The one-dimensional soft-Coulomb model of [Be–H]⁺

Four electrons on a continuous line repel by w(r) = 1/√(r² + 0.5625), in atomic units. Fixed nuclei of charges 4 and 1 at x = −1 and 1 attract each with v(x) = −4/√((x + 1)² + 0.5625) − 1/√((x − 1)² + 0.5625). E is the lowest singlet, and E′ the lowest triplet. Nuclear repulsion is not included.

Bounds, including those on v and orbital energies, are rounded outwards (lower ones down, upper ones up). Gaps come from the printed numbers.

Cutting the line at ±12 with Neumann conditions can only lower E, and v ≥ −0.440 outside. With one, two, three or four electrons out there, their repulsion dropped and the rest bounded as below, the energy is at least −10.032 − 0.440 = −10.472, −8.286 − 2 × 0.440 = −9.166, −4.657 − 3 × 0.440 = −5.977 or −4 × 0.440 = −1.760. So a lower bound for |x| < 12 holds on the whole line, up to −10.472.

At the nuclei, v(−1) = −16/3 − 1/√4.5625 = −5.801 and v(1) = −4/√4.5625 − 4/3 = −3.206. Inside the cuts, orbitals 1 to 4 have energies of at least −4.657, −3.083, −2.260, −1.587. Dropping w gives E ≥ −2 × 4.657 − 2 × 3.083 = −15.480.

A preliminary trial state gives E ≤ −11.05. Bazley's inequality w ≥ P[P(w + c)⁻¹P]⁻¹P − c holds for any projection P and shift c > 0. If P keeps the orbital products with energy under the cutoff −11.05 + 6c, all others stay at or above −11.05, and a finite matrix gives the bound. Projected singly, the pairs in the orbitals (1,1,2,2), even or odd under exchange, would trade means for harmonic means:
pair | number | ⟨w⟩ | 1/⟨1/(w + 0.05)⟩ − 0.05
(1,1) even | 1 | 1.048 | 0.978
(1,2) odd | 3 | 0.785 − 0.114 ≈ 0.671 | 0.605
(1,2) even | 1 | 0.785 + 0.114 ≈ 0.899 | 0.783
(2,2) even | 1 | 0.783 | 0.626
First order is about −15.480 + 1.048 + 3 × 0.671 + 0.899 + 0.783 ≈ −10.737. The cutoff −10.75 keeps 71 singlets and gives −11.108. The best trial state's main configurations in the first eight orbitals have these uncertified weights.
orbitals | energy | in that matrix's lowest state | in the best trial state
(1,1,2,2) | −2 × 4.657 − 2 × 3.083 = −15.480 | 0.7653 | 0.7538
(1,1,2,4) | −2 × 4.657 − 3.083 − 1.587 = −13.984 | 0.1419 | 0.1483
(1,1,2,3) | −2 × 4.657 − 3.083 − 2.260 = −14.657 | 0.0524 | 0.0539
(1,2,2,3) | −4.657 − 2 × 3.083 − 2.260 = −13.083 | 0.0179 | 0.0190
(1,1,3,3) | −2 × 4.657 − 2 × 2.260 = −13.834 | 0.0153 | 0.0154
(1,1,3,4) | −2 × 4.657 − 2.260 − 1.587 = −13.161 | 0.0020 | 0.0023
(1,1,4,4) | −2 × 4.657 − 2 × 1.587 = −12.488 | 0.0015 | 0.0018
all others | – | 0.0037 | 0.0055

Rayleigh–Ritz with walls at ±12 gives upper bounds, and gaps are relative to w's effect, 4.42.
c | cutoff | Neumann states | lower | upper | gap | time
0.05 | −10.75 | 71 | −11.108 | −11.055 | 1.2% | 80 ms
0.3 | −9.25 | 218 | −11.080 | −11.058 | 0.50% | 0.16 s
0.7 | −6.85 | 919 | −11.0669 | −11.0605 | 0.14% | 0.72 s
So −11.0669 ≤ E ≤ −11.0605. Removing electrons in turn (the least spin is lowest, by Lieb–Mattis) leaves [Be–H]²⁺ in [−10.0301, −10.0280], costing 1.0304 to 1.0389, then [Be–H]³⁺ in [−8.28547, −8.28543], costing 1.74253 to 1.74467, then [Be–H]⁴⁺ in [−4.65672, −4.65671], costing 3.62871 to 3.62876.

The same method encloses the other state.
state | bound without w (inside the cuts) | main orbitals and weight | lower | upper | minus E
lowest triplet | −14.657 | (1,1,2,3), 76% | −10.7374 | −10.7309 | [0.3231, 0.3360]

Moving the two nuclei gives:
distance | nuclear repulsion | that plus E | E′ − E
1 | 4w(1) = 3.2000 | [−8.647, −8.633] | [0.434, 0.462]
1.5 | 4w(1.5) = 2.3851 | [−9.069, −9.056] | [0.402, 0.427]
2 | 4w(2) = 1.87266 | [−9.1943, −9.1878] | [0.3231, 0.3360]
2.5 | 4w(2.5) = 1.5325 | [−9.208, −9.197] | [0.207, 0.241]
3.5 | 4w(3.5) = 1.1175 | [−9.158, −9.137] | [0.055, 0.099]
So along this path the total has a local minimum between 2 and 3.5.